Landau levels with both Rashba and Dresselhaus coupling

An electron in the continuum plane has H = ½π² + 0.6(σ_xπ_y − σ_yπ_x) + 0.1(σ_xπ_x − σ_yπ_y) + ½σ_z, with π = p + ½(−y, x) for a field B = 1, Pauli matrices σ and ħ = m = e = 1. With n the Landau index, the parity (−1)ⁿσ_z is conserved. Enclose E, the third Landau level of parity +1.

Bounds, including intermediate ones, are rounded outwards (lower ones down, upper ones up). Relative gaps come from the printed numbers.

The state (n, σ_z) has energy (n + ½) + ½σ_z. The Rashba term joins (n, ↑) to (n + 1, ↓), with the squared element 2·1·0.6²(n + 1) = 0.72(n + 1). The Dresselhaus term joins (n, ↓) to (n + 1, ↑), with 0.02(n + 1). The sector is a chain with energies aᵢ and bonds bᵢ from i to i + 1:
i | n, spin | aᵢ | bᵢ²
0 | 0, ↑ | 1 | 0.72
1 | 1, ↓ | 1 | 0.04
2 | 2, ↑ | 3 | 2.16
3 | 3, ↓ | 3 | 0.08
4 | 4, ↑ | 5 | 3.6
5 | 5, ↓ | 5 | 0.12
6 | 6, ↑ | 7 | 5.04
7 | 7, ↓ | 7 | 0.16

Cutting the chain gives upper bounds. For lower bounds, Cauchy–Schwarz trades each bond b of the tail for shifts −w and −b²/w of its two sites. If the tail then stays above ε, there are at most as many levels below ε as negative pivots dᵢ = aᵢ − ε − bᵢ²/dᵢ₊₁.

Keep 3 sites, with w alternating between 2.1 and 0.08 from b₂ on. Site 3 becomes 3 − 0.08 − 2.16/2.1 ≥ 1.8, and site 4 becomes 5 − 2.1 − 0.08/0.08 ≥ 1.9. Every two sites these rise by 1.3 and 1.5. At ε = 1.8:
  d₂ = 1.2 − 2.1 ≈ −0.900
  d₁ = −0.8 + 0.04/0.900 ≈ −0.756
  d₀ = −0.8 + 0.72/0.756 ≈ 0.15
With two negative pivots, E ≥ 1.8. The plain cut at ε = 3.1 has
  d₂ = −0.1
  d₁ = −2.1 + 0.04/0.100 ≈ −1.70
  d₀ = −2.1 + 0.72/1.70 ≈ −1.7
With three negative pivots, E ≤ 3.1.

Keep 6 sites, with w alternating between 0.03 and 0.99 from b₅ on. Site 6 becomes 7 − 0.99 − 0.12/0.03 ≥ 2.010000, and site 7 becomes 7 − 0.03 − 5.04/0.99 ≥ 1.879090. Every two sites these rise by 0.67 and 0.55. At ε = 1.872132:
  d₅ = 3.127868 − 0.03 ≈ 3.097868
  d₄ = 3.127868 − 3.6/3.097868 ≈ 1.96577846
  d₃ = 1.127868 − 0.08/1.96577846 ≈ 1.087171654
  d₂ = 1.127868 − 2.16/1.087171654 ≈ −0.85893877
  d₁ = −0.872132 + 0.04/0.85893877 ≈ −0.825562906
  d₀ = −0.872132 + 0.72/0.825562906 ≈ 0.00000021
With two negative pivots, E ≥ 1.872132. The plain cut at ε = 1.872143 has
  d₅ = 3.127857
  d₄ = 3.127857 − 3.6/3.12786 ≈ 1.97691
  d₃ = 1.127857 − 0.08/1.97691 ≈ 1.0873898
  d₂ = 1.127857 − 2.16/1.0873898 ≈ −0.8585512
  d₁ = −0.872143 + 0.04/0.8585512 ≈ −0.825552884
  d₀ = −0.872143 + 0.72/0.825552884 ≈ −0.00000020
With three negative pivots, E ≤ 1.872143.

In exact arithmetic, with gaps relative to the cyclotron energy 1:
sites | first w | lower | upper | relative gap | seconds
3 | 2.1 | 1.8 | 3.1 | 1.3 | 0.03
4 | 0.043 | 1.8720 | 1.8742 | 0.0022 | 0.03
5 | 1.2 | 1.87209 | 1.87286 | 7.7e-4 | 0.03
6 | 0.03 | 1.872132 | 1.872143 | 1.1e-5 | 0.03
8 | 0.026 | 1.872132464 | 1.872132478 | 1.4e-8 | 0.03

The eigenstate's weights on sites 0 to 5 are about 0.45018, 0.47557, 0.02578, 0.04712, 9.8e-4 and 3.7e-4 (uncertified). They give ⟨σ_z⟩ ≈ −0.046.

The first three levels of each parity:
parity | level | lower | upper
+1 | 1 | 0.14188 | 0.14189
+1 | 2 | 1.49341 | 1.49342
+1 | 3 | 1.87213 | 1.87214
−1 | 1 | −0.01546 | −0.01545
−1 | 2 | 0.79916 | 0.79917
−1 | 3 | 2.27740 | 2.27741
The ground level has parity −1, and the first gap lies between 0.15733 and 0.15735, against 1 without spin–orbit coupling.